Band minimum with Raman-type spin–orbit coupling, in a hexagonal lattice with plane group p3

A spin-½ particle in the infinite plane has H = p² + 0.3 p₁σy + 0.05 σz + V, where p₁ and p₂ are the components of −i∇ along ∇x and across it (on the side of ∇y), and

V = −0.8 C₁ − 0.6 C₂
C₁ = cos(2x − y) + cos(x − 2y) + cos(x + y)
C₂ = sin(3x − y) − sin(2x − 3y) − sin(x + 2y)

The coordinates are the phases bᵢ·r of the cell's reciprocal basis, so ∇² = ∂x² + ∂x∂y + ∂y², with energies in units of ħ²b₁²/2m. Reciprocal vectors G = (h, j) have integer entries, and |G|² = h² + hj + j². Bound its least energy E₁ over all Bloch vectors. Γ is the point k = 0.

Bounds are rounded outwards (lower ones down, upper ones up), and squared distances are rounded up. Percentages come from the printed numbers.

Term by term V ≥ −(0.8×3 + 0.6×3) = −4.2, and subdividing the cell proves V ≥ v = −3.96. First bound E₀, the least energy of p² + V, whose eigenfunction is positive and so fully symmetric.

function | t = p² | mean square
f₁ = 1 | 0 | 1
f₂ = sin x − sin y − sin(x − y) | 1 | 3/2
f₃ = cos(2x − y) + cos(x − 2y) + cos(x + y) | 3 | 3/2
f₄ = sin 2x − sin 2y − sin(2x − 2y) | 4 | 3/2
f₅ = sin(3x − y) − sin(2x − 3y) − sin(x + 2y) | 7 | 3/2
f₆ = sin(3x − 2y) − sin(2x + y) − sin(x − 3y) | 7 | 3/2
f₇ = cos 3x + cos 3y + cos(3x − 3y) | 9 | 3/2
f₈ = cos(4x − 2y) + cos(2x − 4y) + cos(2x + 2y) | 12 | 3/2
f₉ = sin(4x − 3y) − sin(3x + y) − sin(x − 4y) | 13 | 3/2
f₁₀ = sin 4x − sin 4y − sin(4x − 4y) | 16 | 3/2
f₁₁ = sin(5x − 2y) − sin(3x − 5y) − sin(2x + 3y) | 19 | 3/2

C₁f₁ = f₃
C₂f₁ = f₅
Vf₁ = −0.8 f₃ − 0.6 f₅
C₁f₃ = (3/2) f₁ + f₃ + f₇ + (1/2) f₈
C₂f₃ = (1/2) f₂ − (1/2) f₄ − (1/2) f₆ + (1/2) f₉ + (1/2) f₁₀ + (1/2) f₁₁
Vf₃ = −1.2 f₁ − 0.3 f₂ − 0.8 f₃ + 0.3 f₄ + 0.3 f₆ − 0.8 f₇ − 0.4 f₈ − 0.3 f₉ − 0.3 f₁₀ − 0.3 f₁₁

Orthogonal to f₁ and f₃, p² + V ≥ t + v ≥ 1 − 3.96 = −2.96. So E = −2.98 is a lower bound if the Schur complement of p² + V − E on f₁ and f₃ is nonnegative. Each other function lowers that by at most the product of its couplings over t + v − E, which leaves [[a, b], [b, c]], with
a = 2.98 − 0.54/6.02 ≥ 2.8902
c = 7.77 − 0.135/0.02 − 0.135/3.02 − 0.135/6.02 − 0.96/8.02 − 0.24/11.02 − 0.135/12.02 − 0.135/15.02 − 0.135/18.02 ≥ 0.7836
b = −1.2
As a > 0 and ac ≥ b², E₀ ≥ −2.98. From above, f₁ + u f₃ has energy (−2.4 u + 3.3 u²)/(1 + 1.5 u²), and u = 0.31 gives E₀ ≤ −0.373. More functions give −0.57401 ≤ E₀ ≤ −0.57400.

Without V the least energy is min [p² − √(0.09 p² + 0.0025)] = −0.05, so E₁ ≥ −4.0100. Multiplying the minimizing spinor plane wave by that eigenfunction gives E₁ ≤ E₀ − 0.05 ≤ −0.6240. Completing squares, H = (p₁ + 0.15σy)² + p₂² − 0.0225 + 0.05σz + V. A gauge field, even a matrix one, can't bring the kinetic energy below that of the spinor's modulus, so this diamagnetic inequality gives E₁ ≥ E₀ − 0.0225 − 0.05 ≥ −0.6466. Or give a share s of p² to the spin terms and the rest to V, and add the two parts' least energies. These rows include the best of s = 0.1, 0.2, …, 0.9:

s | spin part ≥ | lattice part ≥ | E₁ ≥
0.1 | −0.2278 | −0.6764 | −0.9042
0.3 | −0.0834 | −0.9544 | −1.0378

The zone is a polygon with corners (2/3, −1/3), (1/3, 1/3), (1/3, −2/3), (−1/3, 2/3), (−1/3, −1/3) and (−2/3, 1/3). Keep 374 spinor waves, and use H ≥ p² − 0.3 |p| − 4.01 on the rest, with |p| ≥ |G| − max |k|, in a Schur complement at energy 0.4, to get a lower matrix. Cut the domain into cells, and let μ be the lower matrix's least eigenvalue at k, which is at most the lowest band there. For any point c, μ − |k − c|² is concave in k, so its least value at the corners bounds the whole cell. With rounded entries, eight triangles give E₁ ≥ −0.8582:

corners | μ there | c | squared distance to c | least difference
(0, 0), (−1/3, −1/3), (−2/3, 1/3) | −0.6384, −0.6031, −0.6031 | (−0.3, 0) | 0.0900, 0.1234, 0.1234 | −0.7284
(0, 0), (−1/3, 2/3), (−2/3, 1/3) | −0.6384, −0.6031, −0.6031 | (−0.3, 0.3) | 0.0900, 0.1234, 0.1234 | −0.7284
(1/6, 1/6), (−1/3, 2/3), (0, 0) | −0.6224, −0.6031, −0.6384 | (−0.15, 0.3) | 0.0759, 0.1009, 0.0675 | −0.7059
(1/6, 1/6), (1/3, 1/3), (−1/3, 2/3) | −0.6224, −0.6031, −0.6031 | (0, 0.46) | 0.0650, 0.0850, 0.0850 | −0.6881
(2/3, −1/3), (−1/3, −1/3), (0, 0) | −0.6031, −0.6031, −0.6384 | (0.17, −0.33) | 0.2451, 0.2551, 0.0817 | −0.8582
(2/3, −1/3), (1/6, 1/6), (0, 0) | −0.6031, −0.6224, −0.6384 | (0.3, −0.15) | 0.1009, 0.0759, 0.0675 | −0.7059
(2/3, −1/3), (1/3, −2/3), (−1/3, −1/3) | −0.6031, −0.6031, −0.6031 | (0.17, −0.33) | 0.2451, 0.0851, 0.2551 | −0.8582
(2/3, −1/3), (1/3, 1/3), (1/6, 1/6) | −0.6031, −0.6031, −0.6224 | (0.46, 0) | 0.0850, 0.0850, 0.0650 | −0.6881

Ritz's value at Γ gives E₁ ≤ −0.638365. The slack is the distance to the best upper bound, as a share of E₀ − E₁ ≈ 0.0644. Now bisect the worst cell repeatedly, each half keeping its parent's bound if that is better. Here the corner values and distances aren't rounded.

method | E₁ ≥ | slack | time
diamagnetic | −0.6466 | 13% | –
sharing, s = 0.1 | −0.9042 | 413% | –
four triangles | −0.9364 | 463% | 0.5 s
eight triangles | −0.8531 | 333% | 1.4 s
30 triangles | −0.6729 | 54% | 6.0 s
120 triangles | −0.63888 | 0.80% | 27 s
500 triangles | −0.638366 | 0.0016% | 130 s

So −0.638366 ≤ E₁ ≤ −0.638365. The spin terms gain between 1.28 and 1.29 times what they do without V. At other couplings:

spin–orbit terms times | E₀ − E₁ | without V | a near-best k
0.5 | [0.0535, 0.0536] | 0.0500 | (0, 0)
1 | [0.0643, 0.0644] | 0.0500 | (0, 0)
1.5 | [0.0833, 0.0845] | 0.0630 | (0, 0)